Lowest level of a quantum-well structure with 200 meV barriers

In this cross-section the outer rectangles reach to infinity. The inner columns are 5, 6 and 5 nm wide, and the inner rows, from the top, 4, 8 and 6 nm high.

  1    2    3    4    5
  6    7   [8]  [9]  10
 11   12  [13] [14] [15]
 16  [17] [18] [19]  20
 21   22   23  [24]  25

Brackets mark the well material, with V = 0 and effective mass m = 0.2. Elsewhere V = 200 meV and m = 0.22. Bound the lowest level E of −∇·c∇ + V in the plane, where c = (38.1/m) meV·nm², and its binding energy below the continuum of the quantum wells. Then bound the probabilities of some well-occupied rectangles.

Bounds, including those on the binding energy and probabilities, are rounded outwards (lower ones down, upper ones up). Gaps, binding energies and the probabilities' ranges come from the printed bounds.

In meV and nm, c = 190.5 in the well and 173.2 outside. Motion along any one column or row costs at least that line's one-dimensional lowest level ε.

line | well widths | ε ≥
column 1, 6, 11, 16, 21 | no well | 200
column 2, 7, 12, 17, 22 | 6 nm | 28.7
column 3, 8, 13, 18, 23 | 18 nm | 4.6
column 4, 9, 14, 19, 24 | unbounded | 0
column 5, 10, 15, 20, 25 | 8 nm | 18.5
row 1, 2, 3, 4, 5 | no well | 200
row 6, 7, 8, 9, 10 | 11 nm | 11
row 11, 12, 13, 14, 15 | unbounded | 0
row 16, 17, 18, 19, 20 | 16 nm | 5.7
row 21, 22, 23, 24, 25 | 5 nm | 37.2

The outermost lines put the continuum's edge between 18.5274 and 18.5275. With ε as the potential along the other axis, and the smaller c throughout, the adiabatic bound is E ≥ 8.0 by columns and 5.9 by rows. Hard walls around an 11×18 nm rectangle give E ≤ 190.5×445π²/39204 ≤ 21.4, too high to show binding.

Hersch's method gives each shared border its own number p, and adds p∫ψ² over that border to the energy on one side and −p∫ψ² on the other, which changes nothing in total. Each rectangle then separates into intervals with these Robin coefficients at their ends (c∂ψ/∂n + pψ = 0), and E is at least the lowest rectangle's level. The table gives each interval's two coefficients and its ground state, with rounded constants and coordinates measured within the rectangle, and adds up the exact levels, each rounded down.

rectangle | x ends: ground state | y ends: ground state | level ≥
1 | (open, −178): exp(1.03x) | (−22, open): exp(−0.127y) | 200 − 183.0 − 2.8 = 14.2
2 | (178, −116): sinh(0.669x + 0.78) | (−138, open): exp(−0.797y) | 200 − 77.7 − 110.0 = 12.3
3 | (116, −8): sin(0.176x + 0.26) | (−182, open): exp(−1.05y) | 200 + 5.3 − 191.3 = 14.0
4 | (8, 162): sin(0.287(5−x) + 0.30) | (−186, open): exp(−1.07y) | 200 + 14.2 − 199.8 = 14.4
5 | (−162, open): exp(−0.935x) | (−76, open): exp(−0.439y) | 200 − 151.6 − 33.4 = 15.0
6 | (open, −192): exp(1.11x) | (158, 22): sin(0.376y + 0.39) | 200 − 212.9 + 24.5 = 11.6
7 | (192, −192): exp(1.11x) | (28, 138): sin(0.381(4−y) + 0.45) | 200 − 212.9 + 25.1 = 12.2
8 | (192, −8): sin(0.195x + 0.19) | (−30, 182): sin(0.153(4−y) + 0.16) | 7.2 + 4.4 = 11.6
9 | (8, 98): sin(0.255(5−x) + 0.46) | (−38, 186): sinh(0.0162(4−y) + 0.017) | 12.3 − 0.1 = 12.2
10 | (−98, open): exp(−0.566x) | (−150, 76): cosh(0.867(4−y) + 0.56) | 200 − 55.5 − 130.1 = 14.4
11 | (open, −56): exp(0.323x) | (−170, −158): cosh(0.982(8−y) − 1.7) | 200 − 18.2 − 166.9 = 14.9
12 | (56, −168): cosh(0.970x + 0.35) | (−64, −28): cosh(0.374(8−y) − 0.46) | 200 − 163.0 − 24.3 = 12.7
13 | (168, −4): sin(0.207x + 0.23) | (6, 30): cos(0.136y − 0.23) | 8.1 + 3.5 = 11.6
14 | (4, 30): cos(0.172x − 0.12) | (22, 38): cos(0.178y − 0.58) | 5.6 + 6.0 = 11.6
15 | (−30, open): exp(−0.157x) | (128, 150): sin(0.296(8−y) + 0.36) | −4.8 + 16.6 = 11.8
16 | (open, −190): exp(1.10x) | (106, 170): sin(0.372(6−y) + 0.36) | 200 − 208.5 + 23.9 = 15.4
17 | (190, −48): sinh(0.218x + 0.22) | (188, 64): sin(0.337y + 0.33) | −9.1 + 21.6 = 12.5
18 | (48, −4): sin(0.149x + 0.54) | (162, −6): sin(0.197y + 0.23) | 4.2 + 7.4 = 11.6
19 | (4, 126): sin(0.257(5−x) + 0.37) | (58, −22): sinh(0.0516y + 0.17) | 12.5 − 0.6 = 11.9
20 | (−126, open): exp(−0.728x) | (2, −128): cosh(0.739y + 0.016) | 200 − 91.7 − 94.7 = 13.6
21 | (open, −146): exp(0.843x) | (open, −106): exp(0.612y) | 200 − 123.1 − 64.9 = 12.0
22 | (146, 26): sin(0.326x + 0.37) | (open, −188): exp(1.09y) | 200 + 18.4 − 204.1 = 14.3
23 | (−26, −78): cosh(0.458x − 0.34) | (open, −162): exp(0.935y) | 200 − 36.3 − 151.6 = 12.1
24 | (78, 180): sin(0.395(5−x) + 0.40) | (open, −58): exp(0.304y) | 29.7 − 17.7 = 12.0
25 | (−180, open): exp(−1.04x) | (open, −2): exp(0.0115y) | 200 − 187.1 − 0.1 = 12.8

Hence E ≥ 11.6, set by rectangles 6, 8, 13, 14 and 18. Subdividing tightens this. Each row below uses the optimal p on its grid for the lower bound, and Rayleigh–Ritz with piecewise biquadratic functions for the upper one. Those end in exponential tails.

parts per inner side | per open side | numbers p | lower | upper | gap/binding | time
1 | 1 | 40 | 11.78 | 13.06 | 20% | 9 ms
2 | 2 | 180 | 12.05 | 12.33 | 4.5% | 30 ms
4 | 4 | 760 | 12.193 | 12.269 | 1.2% | 90 ms
8 | 8 | 3120 | 12.242 | 12.263 | 0.34% | 0.6 s
16 | 17 | 13284 | 12.2568 | 12.2619 | 0.081% | 5.4 s

It binds by 6.2655 to 6.2707 meV (the table divides by the first), where the adiabatic bound allows 10.6 and the certificate 7.0.

Add a potential ±v where the ground state has probability P. As a trial state it gives E(±v) ≤ E ± vP, so with E ≤ 12.2619, Hersch's lower bounds on E(+v) and E(−v) confine P.

place | v | E(+v) ≥ | E(−v) ≥ | proved range of P | best trial state
14 | 1 | 12.5700 | 11.9059 | 30.8% to 35.6% | 33.2%
13 | 1 | 12.5052 | 11.9696 | 24.3% to 29.3% | 26.8%
18 | 2 | 12.4516 | 12.0067 | 9.4% to 12.8% | 11.1%
15 | 1 | 12.3454 | 12.1283 | 8.3% to 13.4% | 10.8%
the barrier | 5 | 12.2895 | 12.1946 | 0.5% to 1.4% | 1.0%